# Completing a square for each off-diagonal term: one B–C π bond and one C–H σ bond of the molecule B1=CN=CC1 with its C2–H6 bond stretched to 1.65 Å

The molecule C₃H₄BN (SMILES B1=CN=CC1, with its heavy atoms numbered from the left), with its C2–H6 bond stretched from 1.07 to 1.65 Å. Bond lengths in Å: B–C2 1.40. We keep 4 electrons in 4 atom-centred combinations of RHF/6-31G orbitals, and freeze the other 30. They are 1 = sp(C2→H6), 2 = s(H6), 3 = p(B), 4 = p(C2). Only the Coulomb integrals (pp|qq) and the larger exchange integrals (pq|pq) are kept, and the mean field of the others is included in h.

H = Σ h_pq E_pq + ½ Σ (pq|rs) (E_pq E_rs − δ_qr E_ps), where E_pq = a†_p↑ a_q↑ + a†_p↓ a_q↓. It is defined by these rounded integrals, in units of 10 millihartree, with h_pq = h_qp and (pq|rs) = (qp|rs) = (rs|pq). Any others are zero.
h11 = −174, h22 = −130, h33 = −101, h44 = −155, h12 = −19, h34 = −15
(11|11) = 72, (11|22) = 38, (11|33) = 28, (11|44) = 57, (22|22) = 70, (22|33) = 17, (22|44) = 29, (33|33) = 49, (33|44) = 30, (44|44) = 59
(14|14) = 6

Proved bounds are rounded outwards, the gaps between them come from the printed numbers, and a number after “at most” is rounded up. Means, estimates and other approximate numbers below are rounded one at a time, so a list of them can miss its exact total in the last digit, and one that shows as zero may just be small. The bounds and gains that are used to compare choices come from unrounded coefficients, so a proof with rounded ones can differ from them. Choices that are combined are tuned again together, so their gains do not simply add.

The aim is to bound the lowest energy E with two up and two down electrons from below, by using the Cauchy–Schwarz inequality to trade every term that moves electrons for terms that only count them.

## A trial state

H is small enough to diagonalize numerically, so we use the ground state and its energy to choose a short trial state, allowing up to nine configurations and 30 determinants in all. For an upper bound, mix these configurations, where |20↑↓⟩ means a†_1↑ a†_1↓ a†_3↑ a†_4↓ acting on the vacuum, and so on:
φ1 = |↑↓↑↓⟩ − |↑↓↓↑⟩ − |↓↑↑↓⟩ + |↓↑↓↑⟩
φ2 = |20↑↓⟩ − |20↓↑⟩
φ3 = |↑↓02⟩ − |↓↑02⟩
φ4 = |02↑↓⟩ − |02↓↑⟩
φ5 = |0202⟩
φ6 = |2002⟩
φ7 = |↑↓20⟩ − |↓↑20⟩
φ8 = |2020⟩
φ9 = |0220⟩
The determinant |↑↓↑↓⟩ has the energy −174 − 130 − 101 − 155 + 38 + 28 + 57 + 17 + 29 + 30 = −361. By the Slater–Condon rules, the lower triangle of ⟨φi|H + 361|φj⟩ is
φ1: −12
φ2: −76, 46
φ3: −60, 0, 20
φ4: −76, 0, 0, 74
φ5: 0, 0, −38, −30, 36
φ6: 0, −30, −38, 0, 0, 50
φ7: −60, 0, 0, 0, 0, 0, 64
φ8: 0, −30, 0, 0, 0, 0, −38, 44
φ9: 0, 0, 0, −30, 0, 0, −38, 0, 86
Take ψ = 50 φ1 + 37 φ2 + 44 φ3 + 30 φ4 + 30 φ5 + 28 φ6 + 27 φ7 + 23 φ8 + 14 φ9. Then ⟨ψ|H + 361|ψ⟩ = −1100814 and ⟨ψ|ψ⟩ = 22277, so E ≤ −361 − 1100814/22277 ≤ −410.41.

## The terms to pay for

Write a1 = a_1↑ and b1 = a_1↓, x1 = a1†a1 and y1 = b1†b1 for their occupations, x1′ = 1 − x1, and so on. Let D be the part of H that is diagonal in these occupations. The ground state can be taken even or odd under reversing all spins. Then a term and its mirror image have the same mean, so we add their coefficients, and we average over each determinant and its mirror image. Measured from −361, D has the values
|↑↓↓↑⟩ −6, |↑↓↑↓⟩ 0, |↑↑↓↓⟩ 0, |2↑↓0⟩ 3, |↑↓02⟩ 10, |2↑0↓⟩ 13, |0↑↓2⟩ 14, |20↑↓⟩ 23, |↑0↓2⟩ 31, |↑↓20⟩ 32, |↑20↓⟩ 33, |↑2↓0⟩ 34, |0202⟩ 36, |02↑↓⟩ 37, |2020⟩ 44, |0↑2↓⟩ 46, |2200⟩ 47, |2002⟩ 50, |↑02↓⟩ 52, |0022⟩ 77, |0220⟩ 86

The amplitude of a single hop can depend on the other occupations. Wherever the hop can act, we can rewrite it by using x + x′ = 1 and the fixed numbers of electrons: the x add up to 2 and the y add up to 2. We choose the form whose pieces will be cheapest, which usually means factors that are rarely 1 in ψ:
a2†a1: −38 becomes −38 y1′ − 38 y1
a4†a3: −30 becomes −30 y3′ − 30 y3

The rest of H is then Σ t (X + X†), with these terms.

| term | X | t | 2t ⟨X⟩ in ψ |
| --- | --- | --- | --- |
| 1 | a1†b4†b1a4 | 6 | 0.00 |
| 2 | a4†b4†b1a1 | 6 | 0.00 |
| 3 | y1a2†a1 | −38 | −18.94 |
| 4 | y1′a2†a1 | −38 | −16.03 |
| 5 | y3a4†a3 | −30 | −10.70 |
| 6 | y3′a4†a3 | −30 | −17.07 |

## Choosing how to factor each term

If X = ±A†B, and α and β are positive with αβ ≥ t², then
α A†A + β B†B + t (X + X†) = (αA ± tB)†(αA ± tB)/α + (β − t²/α) B†B ≥ 0.
So the term can be traded for −α A†A − β B†B, which is diagonal. In a state where these two have the means p and q, the best ratio is α/β = q/p, and the trade costs 2|t| √(pq). We want the factoring with the smallest pq, among those with at most two fermion operators in each factor. To estimate p and q, use ψ, adding 0.001 to the probability of every determinant, without normalizing again, so that none is free.

Term 1, a1†b4†b1a4:
(b4a1)†(b1a4): ⟨x1y4⟩ ≈ 0.305 and ⟨x4y1⟩ ≈ 0.305, which costs about 3.66
−(b1†a1)†(b4†a4): ⟨x1y1′⟩ ≈ 0.353 and ⟨x4y4′⟩ ≈ 0.335, which costs about 4.13
(a4†a1)†(b4†b1): ⟨x1x4′⟩ ≈ 0.2421 and ⟨y1y4′⟩ ≈ 0.2421, which costs about 2.91
(b1†b4)†(a1†a4): ⟨y1′y4⟩ ≈ 0.292 and ⟨x1′x4⟩ ≈ 0.292, which costs about 3.50
−(a4†b4)†(a1†b1): ⟨x4′y4⟩ ≈ 0.335 and ⟨x1′y1⟩ ≈ 0.353, which costs about 4.13
(a4†b1†)†(a1†b4†): ⟨x4′y1′⟩ ≈ 0.203 and ⟨x1′y4′⟩ ≈ 0.203, which costs about 2.44
Take (a4†b1†)†(a1†b4†).

Term 3, y1a2†a1:
(b1a2)†(b1a1): ⟨x2y1⟩ ≈ 0.353 and ⟨x1y1⟩ ≈ 0.191, which costs about 19.73
−(a1†b1)†(a2†b1): ⟨x1′y1⟩ ≈ 0.353 and ⟨x2′y1⟩ ≈ 0.191, which costs about 19.73
(y1)†(a2†a1): ⟨y1⟩ ≈ 0.5439 and ⟨x1x2′⟩ ≈ 0.5379, which costs about 41.11
(a1†a2)†(y1): ⟨x1′x2⟩ ≈ 0.486 and ⟨y1⟩ ≈ 0.544, which costs about 39.08
Take (b1a2)†(b1a1).

Term 4, y1′a2†a1:
(b1†a2)†(b1†a1): ⟨x2y1′⟩ ≈ 0.1390 and ⟨x1y1′⟩ ≈ 0.3531, which costs about 16.84
−(a1†b1†)†(a2†b1†): ⟨x1′y1′⟩ ≈ 0.1390 and ⟨x2′y1′⟩ ≈ 0.3531, which costs about 16.84
(y1′)†(a2†a1): ⟨y1′⟩ ≈ 0.492 and ⟨x1x2′⟩ ≈ 0.538, which costs about 39.10
(a1†a2)†(y1′): ⟨x1′x2⟩ ≈ 0.4861 and ⟨y1′⟩ ≈ 0.4921, which costs about 37.17
Take (b1†a2)†(b1†a1).

## Balancing the squares

Factor the other terms by the same rule. The bound will be the lowest value of what is left of D, so no determinant may be lowered too far. Each proof is tuned with a small margin for rounding and a slight preference for small α and β, which can lower its bound a little. With the ratios that suit ψ, |2↑↓0⟩ would be left at about −82.7. Shifting the ratios numerically, to make the lowest value as high as possible, gives these.

| term | t | X | α A†A | β B†B | slack in ψ |
| --- | --- | --- | --- | --- | --- |
| 1 | 6 | (a4†b1†)†(a1†b4†) | 6 x4′y1′ | 6 x1′y4′ | 2.33 |
| 2 | 6 | (a1†b1†)†(a4†b4†) | 6.64 x1′y1′ | 5.43 x4′y4′ | 1.40 |
| 3 | −38 | (b1a2)†(b1a1) | 38.8 x2y1 | 37.22 x1y1 | 1.17 |
| 4 | −38 | (b1†a2)†(b1†a1) | 38 x2y1′ | 38 x1y1′ | 1.99 |
| 5 | −30 | (b3a4)†(b3a3) | 29.13 x4y3 | 30.9 x3y3 | 1.84 |
| 6 | −30 | (b3†a4)†(b3†a3) | 30 x4y3′ | 30 x3y3′ | 0.21 |

What is left of D is
|↑↓↓↑⟩ −73.965, |↑↓↑↓⟩ −73.965, |↑↑↓↓⟩ −74, |2↑↓0⟩ −74.05, |↑↓02⟩ −58.4, |2↑0↓⟩ −58.62, |0↑↓2⟩ −56.205, |20↑↓⟩ −43.785, |↑0↓2⟩ −32.565, |↑↓20⟩ −48.73, |↑20↓⟩ −45.4, |↑2↓0⟩ −49.83, |0202⟩ −38.64, |02↑↓⟩ −43.205, |2020⟩ −29.55, |0↑2↓⟩ −31.105, |2200⟩ −34.45, |2002⟩ −17.22, |↑02↓⟩ −18.465, |0022⟩ 10.33, |0220⟩ −6.97
Its lowest value gives E ≥ −361 − 74.05 = −435.05. That is at most 24.64 below the upper bound. The slacks in the table account for 8.94, and determinants that are left above the lowest for 15.71. Rounding accounts for the remaining −0.01.

## Looking for better squares

No ratios can do much better with these squares, because they can't rule out a mixture of determinants with about these probabilities, each including its mirror image, in which the terms lower the energy by as much as the squares allow:
|↑↑↓↓⟩ 1.000
These are rounded, and any under 0.000001 are left out, so they may not add up to exactly 1.

A new square can help only if it rules that mixture out.
- Another factoring can help only if its pq is smaller for the mixture.
- Putting 1 = a†a + aa† between A† and B, for any spin orbital, gives factors with one more fermion operator, which lower fewer determinants.
- A square of two products lets its term lower the energy, whatever its sign in ψ. If the term doesn't really lower the energy, add a third product that cancels the other two on ψ. Its cross terms change other terms' coefficients.

For each term, we scan all the other factorings, and all the ways to insert 1 just once in its present factoring, to find which cost least for the mixture. We also scan the terms' factors for a third product that cancels well. The candidates are the most promising few of each kind, judged by their costs and by the terms' signs in ψ.

With the best unrounded ratios, the squares so far give about −435.00. Here are the candidates that the scan picks, with costs from the unrounded probabilities, and each with the rise from that when all the ratios are balanced again (computed, not proved).
1. Insert x3 + x3′ in term 1, for (a4†b1†a3)†(a1†b4†a3) − (a3†a4†b1†)†(a1†a3†b4†). Its cost for the mixture goes from 6.00 to 0.00. Rise: 3.22.
2. Factor some of term 4 as −(a1†b1†)†(a2†b1†). Its cost for the mixture goes from 38.00 to 0.00. Rise: 7.25.
3. Insert x1 + x1′ in term 4, for −(a1†b1†a2)†(x1b1†). Its cost for the mixture goes from 38.00 to 0.00. Rise: 8.41.
4. Factor some of term 6 as −(a3†b3†)†(a4†b3†). Its cost for the mixture goes from 30.00 to 0.00. Rise: 7.48.
5. Insert x3 + x3′ in term 6, for −(a3†b3†a4)†(x3b3†). Its cost for the mixture goes from 30.00 to 0.00. Rise: 8.46.
We add them in turn, largest rise first, and keep up to four that each gain more than 0.03 plus 6% of the gap to the upper bound, both alone and on top of those already kept. If together they close less than 15% of that gap, we keep none.
Take candidate 5, for a bound of about −426.54.

What can't be ruled out now is a mixture of determinants with about these probabilities, each including its mirror image, in which the terms lower the energy by as much as the squares allow:
|↑↓↓↑⟩ 0.026, |↑↓↑↓⟩ 0.037, |2↑↓0⟩ 0.682, |↑↓02⟩ 0.166, |↑↓20⟩ 0.011, |0202⟩ 0.079
These are rounded, and any under 0.000001 are left out, so they may not add up to exactly 1.

With the best unrounded ratios, the squares so far give about −426.54. Here are the candidates that the scan picks, with costs from the unrounded probabilities, and each with the rise from that when all the ratios are balanced again (computed, not proved).
1. Insert x3 + x3′ in term 2, for (a1†b1†a3)†(a4†b4†a3) − (a1†a3†b1†)†(a3†a4†b4†). Its cost for the mixture goes from 2.81 to 1.97. Rise: 0.22.
2. Factor some of term 3 as −(a1†b1)†(a2†b1). Its cost for the mixture goes from 42.58 to 15.35. Rise: 3.17.
3. Insert x1 + x1′ in term 3, for −(a1†b1a2)†(x1b1). Its cost for the mixture goes from 42.58 to 21.71. Rise: 7.32.
4. Factor some of term 4 as −(a1†b1†)†(a2†b1†). Its cost for the mixture goes from 7.39 to 7.39. Rise: 0.00.
5. Insert x3 + x3′ in term 4, for (b1†a3a2)†(b1†a3a1) + (a3†b1†a2)†(a3†b1†a1). Its cost for the mixture goes from 7.39 to 6.62. Rise: 0.02.
Take candidate 3, for a bound of about −419.22.

We allow only two rounds, so we stop here.

## The improved proof

| term | t | X | α A†A | β B†B | slack in ψ |
| --- | --- | --- | --- | --- | --- |
| 1 | 6 | (a4†b1†)†(a1†b4†) | 6 x4′y1′ | 6 x1′y4′ | 2.33 |
| 2 | 6 | (a1†b1†)†(a4†b4†) | 7.83 x1′y1′ | 4.6 x4′y4′ | 1.47 |
| 3 | −38 | −(a1†b1a2)†(x1b1) | 32.45 x1′x2y1 | 44.5 x1y1 | 0.31 |
| 4 | −38 | (b1†a2)†(b1†a1) | 49 x2y1′ | 29.47 x1y1′ | 0.48 |
| 5 | −30 | (b3a4)†(b3a3) | 18.52 x4y3 | 48.6 x3y3 | 0.11 |
| 6 | −30 | −(a3†b3†a4)†(x3b3†) | 37.2 x3′x4y3′ | 24.2 x3y3′ | 0.11 |

What is left of D is
|↑↓↓↑⟩ −58.32, |↑↓↑↓⟩ −58.32, |↑↑↓↓⟩ −57.335, |2↑↓0⟩ −58.2, |↑↓02⟩ −58.16, |2↑0↓⟩ −50.1, |0↑↓2⟩ −39.69, |20↑↓⟩ −42.86, |↑0↓2⟩ −5.095, |↑↓20⟩ −58.16, |↑20↓⟩ −47.06, |↑2↓0⟩ −44.16, |0202⟩ −58.03, |02↑↓⟩ −47.19, |2020⟩ −53.7, |0↑2↓⟩ −50.19, |2200⟩ −2.1, |2002⟩ −31.7, |↑02↓⟩ −26.595, |0022⟩ 2.05, |0220⟩ −36.03
Its lowest value gives E ≥ −361 − 58.32 = −419.32. That is at most 8.91 below the upper bound. The slacks in the table account for 4.81, and determinants that are left above the lowest for 4.09. Rounding accounts for the remaining 0.01.

## Result

So −419.32 ≤ E ≤ −410.41 is proved for this Hamiltonian. The window is 8.91 wide (about 89 millihartree), against the 43.41 by which the upper bound lies below the lowest determinant. Diagonalizing in floating point gives E ≈ −410.67, which isn't part of the proof.

# The same method for one N–N σ bond and one lone pair of dinitrogen trioxide with the three bonds at N3 each 16° out of plane

Dinitrogen trioxide (N₂O₃, SMILES O=N[N+](=O)[O-], with its heavy atoms numbered from the left), with the three bonds at N3 each 16° out of plane. Bond lengths in Å: N2–N3 1.65. We keep 4 electrons in 3 localized RHF/6-31G orbitals, and freeze the other 34. Filled in the mean field: 1 = σ(N2–N3), 2 = p(O4). Empty: 3 = σ*(N2–N3). Only the repulsion integrals that round to at least 20 millihartree in size are kept, and the mean field of the others is included in h.

H = Σ h_pq E_pq + ½ Σ (pq|rs) (E_pq E_rs − δ_qr E_ps), where E_pq = a†_p↑ a_q↑ + a†_p↓ a_q↓. It is defined by these rounded integrals, in units of 10 millihartree, with h_pq = h_qp and (pq|rs) = (qp|rs) = (rs|pq). Any others are zero.
h11 = −228, h22 = −199, h33 = −142, h12 = 12, h13 = 19, h23 = 3
(11|11) = 70, (11|22) = 33, (11|33) = 57, (22|22) = 76, (22|33) = 30, (33|33) = 57
(13|13) = 16, (23|23) = 2
(11|13) = −10, (11|23) = 4, (22|12) = −2, (22|13) = −5, (22|23) = −8, (33|23) = 4
(12|13) = 3

The aim is to bound the lowest energy E with two up and two down electrons from below, by using the Cauchy–Schwarz inequality to trade every term that moves electrons for terms that only count them.

## A trial state

H is small enough to diagonalize numerically, so we use the ground state and its energy to choose a short trial state, allowing up to nine configurations and 30 determinants in all. For an upper bound, mix these configurations, where |↑2↓⟩ means a†_1↑ a†_2↑ a†_2↓ a†_3↓ acting on the vacuum, and so on:
φ1 = |220⟩
φ2 = |022⟩
φ3 = |↑2↓⟩ − |↓2↑⟩
φ4 = |202⟩
The determinant |220⟩ has the energy −2·228 − 2·199 + 70 + 76 + 4·33 = −576. By the Slater–Condon rules, the lower triangle of ⟨φi|H + 576|φj⟩ is
φ1: 0
φ2: 16, 143
φ3: −2, 18, 162
φ4: 2, 0, 0, 159
Take ψ = 100 φ1 − 11 φ2 + 2 φ3 − φ4. Then ⟨ψ|H + 576|ψ⟩ = −19082 and ⟨ψ|ψ⟩ = 10130, so E ≤ −576 − 19082/10130 ≤ −577.88.

## The terms to pay for

The ground state can be taken even or odd under reversing all spins. Then a term and its mirror image have the same mean, so we add their coefficients, and we average over each determinant and its mirror image. Measured from −576, D has the values
|220⟩ 0, |2↑↓⟩ 43, |↑2↓⟩ 65, |↑↓2⟩ 111, |022⟩ 143, |202⟩ 159

The amplitude of a single hop can depend on the other occupations. Wherever the hop can act, we can rewrite it by using x + x′ = 1 and the fixed numbers of electrons: the x′ add up to 1 and the y′ add up to 1. We choose the form whose pieces will be cheapest, which usually means factors that are rarely 1 in ψ:
a2†a1: 24 − 4 y2 becomes 20 y1′ + 24 y2′ + 20 y3′
a3†a1: 38 − 20 y1 − 10 x2 − 10 y2 becomes 18 y1′ + 8 y2′ − 2 y3′
a3†a2: 6 + 2 x1 + 8 y1 − 16 y2 + 8 y3 becomes 24 y2′

The rest of H is then Σ t (X + X†), with these terms.

| term | X | t | 2t ⟨X⟩ in ψ |
| --- | --- | --- | --- |
| 1 | a1†b3†b1a2 | 6 | 0.00 |
| 2 | a1†b3†b1a3 | 16 | 0.01 |
| 3 | a2†b3†b1a1 | 6 | 0.00 |
| 4 | a2†b3†b2a3 | 2 | 0.00 |
| 5 | a3†b3†b1a1 | 16 | −3.47 |
| 6 | a3†b3†b2a2 | 2 | −0.04 |
| 7 | y1′a2†a1 | 20 | 0.00 |
| 8 | y2′a2†a1 | 24 | 0.00 |
| 9 | y3′a2†a1 | 20 | 0.00 |
| 10 | y1′a3†a1 | 18 | −0.08 |
| 11 | y2′a3†a1 | 8 | 0.00 |
| 12 | y3′a3†a1 | −2 | −0.08 |
| 13 | y2′a3†a2 | 24 | 0.00 |

## Choosing how to factor each term

Term 2, a1†b3†b1a3:
(b3a1)†(b1a3): ⟨x1y3⟩ ≈ 0.0045 and ⟨x3y1⟩ ≈ 0.0045, which costs about 0.14
−(b1†a1)†(b3†a3): ⟨x1y1′⟩ ≈ 0.0024 and ⟨x3y3′⟩ ≈ 0.0024, which costs about 0.08
(a3†a1)†(b3†b1): ⟨x1x3′⟩ ≈ 0.9906 and ⟨y1y3′⟩ ≈ 0.9906, which costs about 31.70
(b1†b3)†(a1†a3): ⟨y1′y3⟩ ≈ 0.0153 and ⟨x1′x3⟩ ≈ 0.0153, which costs about 0.49
−(a3†b3)†(a1†b1): ⟨x3′y3⟩ ≈ 0.0024 and ⟨x1′y1⟩ ≈ 0.0024, which costs about 0.08
(a3†b1†)†(a1†b3†): ⟨x3′y1′⟩ ≈ 0.0014 and ⟨x1′y3′⟩ ≈ 0.0014, which costs about 0.04
Take (a3†b1†)†(a1†b3†).

Term 5, a3†b3†b1a1:
(b3a3)†(b1a1): ⟨x3y3⟩ ≈ 0.01604 and ⟨x1y1⟩ ≈ 0.99127, which costs about 4.04
−(b1†a3)†(b3†a1): ⟨x3y1′⟩ ≈ 0.01394 and ⟨x1y3′⟩ ≈ 0.98917, which costs about 3.76
(a1†a3)†(b3†b1): ⟨x1′x3⟩ ≈ 0.0153 and ⟨y1y3′⟩ ≈ 0.9906, which costs about 3.94
(b1†b3)†(a3†a1): ⟨y1′y3⟩ ≈ 0.0153 and ⟨x1x3′⟩ ≈ 0.9906, which costs about 3.94
−(a1†b3)†(a3†b1): ⟨x1′y3⟩ ≈ 0.01394 and ⟨x3′y1⟩ ≈ 0.98917, which costs about 3.76
(a1†b1†)†(a3†b3†): ⟨x1′y1′⟩ ≈ 0.01294 and ⟨x3′y3′⟩ ≈ 0.98817, which costs about 3.62
Take (a1†b1†)†(a3†b3†).

Term 7, y1′a2†a1:
(b1†a2)†(b1†a1): ⟨x2y1′⟩ ≈ 0.0143 and ⟨x1y1′⟩ ≈ 0.0024, which costs about 0.23
−(a1†b1†)†(a2†b1†): ⟨x1′y1′⟩ ≈ 0.013 and ⟨x2′y1′⟩ ≈ 0.001, which costs about 0.14
(y1′)†(a2†a1): ⟨y1′⟩ ≈ 0.0153 and ⟨x1x2′⟩ ≈ 0.0031, which costs about 0.28
(a1†a2)†(y1′): ⟨x1′x2⟩ ≈ 0.0153 and ⟨y1′⟩ ≈ 0.0153, which costs about 0.61
Take −(a1†b1†)†(a2†b1†).

Term 9, y3′a2†a1:
(b3†a2)†(b3†a1): ⟨x2y3′⟩ ≈ 0.98956 and ⟨x1y3′⟩ ≈ 0.98917, which costs about 39.57
−(a1†b3†)†(a2†b3†): ⟨x1′y3′⟩ ≈ 0.0014 and ⟨x2′y3′⟩ ≈ 0.0010, which costs about 0.05
(y3′)†(a2†a1): ⟨y3′⟩ ≈ 0.9906 and ⟨x1x2′⟩ ≈ 0.0031, which costs about 2.22
(a1†a2)†(y3′): ⟨x1′x2⟩ ≈ 0.01534 and ⟨y3′⟩ ≈ 0.99056, which costs about 4.93
Take −(a1†b3†)†(a2†b3†).

## Balancing the squares

Factor the other terms by the same rule. With the ratios that suit ψ, |↑2↓⟩ would be left at about −16.0. Shifting the ratios numerically, to make the lowest value as high as possible, gives these.

| term | t | X | α A†A | β B†B | slack in ψ |
| --- | --- | --- | --- | --- | --- |
| 1 | 6 | (a2†b1†)†(a1†b3†) | 19 x2′y1′ | 1.9 x1′y3′ | 0.00 |
| 2 | 16 | (a3†b1†)†(a1†b3†) | 16 x3′y1′ | 16 x1′y3′ | 0.03 |
| 3 | 6 | (a1†b1†)†(a2†b3†) | 1.3 x1′y1′ | 27.7 x2′y3′ | 0.02 |
| 4 | 2 | (a3†b2†)†(a2†b3†) | 2 x3′y2′ | 2 x2′y3′ | 0.00 |
| 5 | 16 | (a1†b1†)†(a3†b3†) | 133 x1′y1′ | 1.93 x3′y3′ | 0.02 |
| 6 | 2 | (a2†b2†)†(a3†b3†) | 108 x2′y2′ | 0.04 x3′y3′ | 0.01 |
| 7 | 20 | −(a1†b1†)†(a2†b1†) | 2.47 x1′y1′ | 162 x2′y1′ | 0.03 |
| 8 | 24 | −(a1†b2†)†(a2†b2†) | 30.1 x1′y2′ | 19.14 x2′y2′ | 0.00 |
| 9 | 20 | −(a1†b3†)†(a2†b3†) | 11.05 x1′y3′ | 36.2 x2′y3′ | 0.00 |
| 10 | 18 | −(a1†b1†)†(a3†b1†) | 7.05 x1′y1′ | 46 x3′y1′ | 0.02 |
| 11 | 8 | −(a1†b2†)†(a3†b2†) | 14 x1′y2′ | 4.58 x3′y2′ | 0.00 |
| 12 | −2 | −(a1†b3†)†(a3†b3†) | 42 x1′y3′ | 0.1 x3′y3′ | 0.04 |
| 13 | 24 | −(a2†b2†)†(a3†b2†) | 33.4 x2′y2′ | 17.25 x3′y2′ | 0.00 |

What is left of D is
|220⟩ −2.07, |2↑↓⟩ −1.865, |↑2↓⟩ −1.475, |↑↓2⟩ −1.55, |022⟩ −0.82, |202⟩ −1.54
Its lowest value gives E ≥ −576 − 2.07 = −578.07. That is at most 0.19 below the upper bound. The slacks in the table account for 0.17, and determinants that are left above the lowest for 0.02.

## Looking for better squares

No ratios can do much better with these squares, because they can't rule out a mixture of determinants with about these probabilities, each including its mirror image, in which the terms lower the energy by as much as the squares allow:
|220⟩ 0.980, |2↑↓⟩ 0.0013, |↑2↓⟩ 0.0042, |↑↓2⟩ 0.00042, |022⟩ 0.014, |202⟩ 0.00033
These are rounded, and any under 0.000001 are left out, so they may not add up to exactly 1.

With the best unrounded ratios, the squares so far give about −578.04. Here are the candidates that the scan picks, with costs from the unrounded probabilities, and each with the rise from that when all the ratios are balanced again (computed, not proved).
1. Factor some of term 1 as −(a2†b3)†(a1†b1). Its cost for the mixture goes from 0.01 to 0.01. Rise: 0.00.
2. Square a3†b1† + a1†b3† − 0.36 a1†b1† for term 2. That term's full cost for the mixture is 0.07, and it contributes 0.01 in ψ. Rise: 0.08.
3. Factor some of term 4 as (b2†b3)†(a2†a3). Its cost for the mixture goes from 0.00 to 0.00. Rise: 0.00.
4. Square a1†b3† − a2†b3† − 0.18 a1†b1† for term 9. That term's full cost for the mixture is 0.05, and it contributes 0.00 in ψ. Rise: 0.03.
5. Square a1†b1† − a3†b1† + 0.09 a3†b3† for term 10. That term's full cost for the mixture is 0.20, and it contributes −0.08 in ψ. Rise: 0.00.
Take candidate 2, for a bound of about −577.96.

We scan again, and try five candidates, but none adds enough to keep. The best would raise the bound by about 0.03 (computed, not proved).

## The improved proof

With |A|² = A†A, subtract
16|a3†b1† + a1†b3† − 0.36 a1†b1†|², which takes 16 x3′y1′ + 16 x1′y3′ + 2.0736 x1′y1′ from D
That leaves t = 0 for term 2 and t = 6.48 for term 10.

| term | t | X | α A†A | β B†B | slack in ψ |
| --- | --- | --- | --- | --- | --- |
| 1 | 6 | (a2†b1†)†(a1†b3†) | 13.9 x2′y1′ | 2.59 x1′y3′ | 0.00 |
| 3 | 6 | (a1†b1†)†(a2†b3†) | 1.14 x1′y1′ | 31.8 x2′y3′ | 0.01 |
| 4 | 2 | (a3†b2†)†(a2†b3†) | 2 x3′y2′ | 2 x2′y3′ | 0.00 |
| 5 | 16 | (a1†b1†)†(a3†b3†) | 137 x1′y1′ | 1.87 x3′y3′ | 0.01 |
| 6 | 2 | (a2†b2†)†(a3†b3†) | 112 x2′y2′ | 0.04 x3′y3′ | 0.01 |
| 7 | 20 | −(a1†b1†)†(a2†b1†) | 2.4 x1′y1′ | 167 x2′y1′ | 0.03 |
| 8 | 24 | −(a1†b2†)†(a2†b2†) | 30.7 x1′y2′ | 18.77 x2′y2′ | 0.00 |
| 9 | 20 | −(a1†b3†)†(a2†b3†) | 13.66 x1′y3′ | 29.3 x2′y3′ | 0.01 |
| 10 | 6.48 | −(a1†b1†)†(a3†b1†) | 1.8 x1′y1′ | 23.4 x3′y1′ | 0.00 |
| 11 | 8 | −(a1†b2†)†(a3†b2†) | 12.6 x1′y2′ | 5.08 x3′y2′ | 0.00 |
| 12 | −2 | −(a1†b3†)†(a3†b3†) | 61 x1′y3′ | 0.07 x3′y3′ | 0.01 |
| 13 | 24 | −(a2†b2†)†(a3†b2†) | 29.6 x2′y2′ | 19.46 x3′y2′ | 0.00 |

What is left of D is
|220⟩ −1.98, |2↑↓⟩ −1.82, |↑2↓⟩ −1.325, |↑↓2⟩ −1.1, |022⟩ −1.4136, |202⟩ −1.37
Its lowest value gives E ≥ −576 − 1.98 = −577.98. That is at most 0.10 below the upper bound. The slacks in the table account for 0.08, the squares of three products for 0.00, and determinants that are left above the lowest for 0.01. Rounding accounts for the remaining 0.01.

## Result

So −577.98 ≤ E ≤ −577.88 is proved for this Hamiltonian. The window is 0.10 wide (about 1.0 millihartree), against the 1.88 by which the upper bound lies below the lowest determinant. Diagonalizing in floating point gives E ≈ −577.92, which isn't part of the proof.